Casimir bounds for Cr₇ as a ring of 7

All 7 sites are Cr³⁺ (s = 3/2). H = Σ J Sᵢ·Sⱼ over 7 bonds (model values, cm⁻¹):
J = 20 on 1–2, 1–7, 2–3, 3–4, 4–5, 5–6, 6–7
Bound E₀, the lowest of its 16,384 energies, by splitting H into solvable pieces.

Bounds are rounded outwards (lower ones down, upper ones up). Gaps, the slack and its shares come from the printed numbers.

If H is a sum of pieces, E₀ is at least the sum of their lowest eigenvalues. S(A) sums the spins on the sites A, so S(A)² = Σ s(s+1) + 2Σ Sᵢ·Sⱼ. Two such spins of sizes a and b, coupled to c (written a ⊗ b → c), have S(A)·S(B) = [c(c+1) − a(a+1) − b(b+1)]/2. Images are under the 14 symmetries generated by (2 7)(3 6)(4 5) and (1 2 3 4 5 6 7).

Minimizing each bond, E₀ ≥ −7×20×(3/2)×(3/2 + 1) = −525. That would need S₁·S(2,7) = −2×3.75 = −7.5, below its minimum −6.

A star is a site with some of its neighbours. A linear program shares the couplings among stars:
  10 S₁·S(2,7) ≥ −10×(3/2)×(3 + 1) = −60; likewise S₂·S(1,3), S₃·S(2,4), S₄·S(3,5), S₅·S(4,6), S₆·S(5,7) and S₇·S(1,6)
Pairs in several pieces get their full J: 2×10 = 20 on 1–2 (and pairs equivalent by symmetry). So E₀ ≥ −7×60 = −420.

S(A)², S(B)² and S(A)·S(B) commute, so mixed pieces are solvable too, bonded or not:
  (220/67) S(1…7)² ≥ (220/67)×(1/2)×(3/2) = 165/67
  −(400/67) S₁·S(3,4,5,6) + (150/67) S(3,4,5,6)² is least at 3/2 ⊗ 2 → 7/2: −(400/67)×3 + (150/67)×6 = −300/67 [7 images]
  −(120/67) S₁·S(3,6) + (30/67) S(3,6)² is least at 3/2 ⊗ 3 → 9/2: −(120/67)×(9/2) + (30/67)×12 = −180/67 [7 images]
Pairs in several pieces get their full J: 440/67 + 3×300/67 = 20 on 1–2; 440/67 + 2×300/67 − 2×120/67 − 2×400/67 = 0 on 1–3; 440/67 + 300/67 + 60/67 − 2×400/67 = 0 on 1–4 (and pairs equivalent by symmetry). Subtract the squares' s(s+1) terms, (6160/67)×(15/4) = 23100/67. So E₀ ≥ 165/67 − 7×300/67 − 7×180/67 − 23100/67 = −26295/67.

Any state's mean energy bounds E₀ from above. A collinear state with 2, 4, 6 down frustrates 1–7 and gives −6×45 + 45 = −225. In a coupled state Sᵢ acts as gᵢS(A) (projection theorem), with g = 1 at first. Joining A to B adds the energy K times the product S(A)·S(B), where K = Σ J gᵢgⱼ over the bonds between them:
  Align S(1,3) to 3: g = 1/2.
  Align S(5,7) to 3: g = 1/2.
  S(5,7) with S₆, 3 ⊗ 3/2 → 3/2: product (3.75 − 12 − 3.75)/2 = −6, K = 2×20×(1/2) = 20, energy −120; g scales by (12 − 6)/3.75 = 8/5 and −3/5.
  S(1,3) with S₂, 3 ⊗ 3/2 → 3/2: product (3.75 − 12 − 3.75)/2 = −6, K = 2×20×(1/2) = 20, energy −120; g scales by (12 − 6)/3.75 = 8/5 and −3/5.
  S(1,2,3) with S(5,6,7), 3/2 ⊗ 3/2 → 2: product (6 − 3.75 − 3.75)/2 = −0.75, K = 20×(4/5)×(4/5) = 12.8, energy −9.6; g scales by 1/2 and 1/2.
  S(1,2,3,5,6,7) with S₄, 2 ⊗ 3/2 → 1/2: product (0.75 − 6 − 3.75)/2 = −4.5, K = 2×20×(2/5) = 16, energy −72.
So E₀ ≤ −2×120 − 9.6 − 72 = −321.6, with S = 1/2.

method | certified E₀ | relative gap to −373.70
7 bonds | ≥ −525.00 | 40%
+ 7 stars | ≥ −420.00 | 12%
15 pieces as above | ≥ −392.47 | 5.0%
SDP, ⟨O†O⟩ ≥ 0 for O linear in the spins (3 moments, <0.1 s) | ≥ −473.01 | 27%
SDP, O quadratic (27 moments, <0.1 s) | ≥ −383.41 | 2.6%
collinear | ≤ −225.00 | 40%
coupled | ≤ −321.60 | 14%
diagonalization (blocks ≤ 426, 0.2 s) | −373.71 to −373.70 | 0

Uncertified ⟨Sᵢ·Sⱼ⟩, averaged over images, in one of the degenerate ground states (coupled state in brackets): −2.67 (−2.30) on 1–2. The last split's slack, −373.7 + 392.47 = 18.77, divides among its pieces by how far their means in that state (from unrounded correlations) exceed their minima:
piece | mean | minimum | share with images
−(400/67) S₁·S(3,4,5,6) + (150/67) S(3,4,5,6)² | −2.74 | −300/67 | 65%
−(120/67) S₁·S(3,6) + (30/67) S(3,6)² | −1.75 | −180/67 | 35%
(220/67) S(1…7)² | 165/67 | 165/67 | 0%

Diagonalization finds S = 1/2 for the ground state. It puts other total spins, led by 3/2, above −351.99, so at least 21.71 cm⁻¹ higher.